Densest packings on the triangles-in-kagome lattice that avoid given separations

The infinite triangles-in-kagome lattice has sites (2,0), (0,2), (2,2) of type A and (−1,−1), (2,−1), (1,1), (2,1), (−1,2), (1,2) of type B, repeated with periods (4,0) and (0,4), with metric R² = x² + xy + y². Each site has an occupation n = 0 or 1. Pairs fall into symmetry classes, and no two particles may form a pair of an excluded class.

class | R² | example | pairs per site
1′ | 1 | (1,1) to (2,1), B–B | 2/3
2 | 3 | (2,0) to (1,2), A–B | 2/3
2′ | 3 | (2,−1) to (1,1), B–B | 2/3
3 | 4 | (2,0) to (0,2), A–A | 2/3
3′ | 4 | (3,−1) to (1,1), B–B | 2/3
4 | 7 | (2,0) to (−1,2), A–B | 4/3

Bound the greatest density θ of this hard-core gas, over all configurations, when the excluded classes are {1′, 2′, 3}, {1′, 2, 2′, 3}, {1′, 2, 2′, 3, 3′} or {1′, 2, 2′, 3, 3′, 4}.

An inequality that holds in every state of a small cluster can be averaged over all the cluster's symmetry images. That makes it a linear constraint on θ = ⟨n⟩ in any configuration, periodic or not. Below, a, b, c, … are the values on a cluster's sites, in order, and brackets give the classes of their pairs. In terms of the densities on each type of site, θ = (θ_A + 2θ_B)/3.

Excluding {1′, 2′, 3}.
On the equilateral triangle a (1,1), b (2,1), c (1,2) [types BBB; all pairs excluded], only one particle fits, so 1 − 3θ_B ≥ 0. Hence θ ≤ 5/9.
On the equilateral triangle a (2,0), b (0,2), c (2,2) [types AAA; all pairs excluded], only one particle fits, so 1 − 3θ_A ≥ 0. With the constraints so far, θ ≤ 1/3.
With particles only at (0,2), (1,2), (3,2), with periods (4,0), (0,4) (9-site cell), θ = 1/3 is attained.

Excluding {1′, 2, 2′, 3}. The bound θ ≤ 1/3 still holds.
With the same packing, θ = 1/3 is attained.

Excluding {1′, 2, 2′, 3, 3′}.
On a (2,0), b (1,1), c (2,1), d (0,2), e (1,2), f (2,2), g (3,2), k (2,3) [types ABBABABB], add these lines, whose means follow the arrows:
  f − 2(a + d) → −3θ_A
  −2(b + c + e) → −6θ_B
  2(ab + ac + bd + de) − (cf + ef) − 3(fg + fk) → 0, in a further class 1, with R² = 1
Over 27 allowed states the least sum is −2, so 2 − 3θ_A − 6θ_B ≥ 0. With the constraints so far, θ ≤ 2/9.
With particles only at (1,2), (2,2), with periods (4,0), (0,4) (9-site cell), θ = 2/9 is attained.

Excluding {1′, 2, 2′, 3, 3′, 4}. The bound θ ≤ 2/9 still holds.
With the same packing, θ = 2/9 is attained.

excluded classes | sites in the largest cluster that the bound uses | upper bound | packing's density | gap relative to that density
{1′, 2′, 3} | 3 | 1/3 | 1/3 | 0
{1′, 2, 2′, 3} | 3 | 1/3 | 1/3 | 0
{1′, 2, 2′, 3, 3′} | 8 | 2/9 | 2/9 | 0
{1′, 2, 2′, 3, 3′, 4} | 8 | 2/9 | 2/9 | 0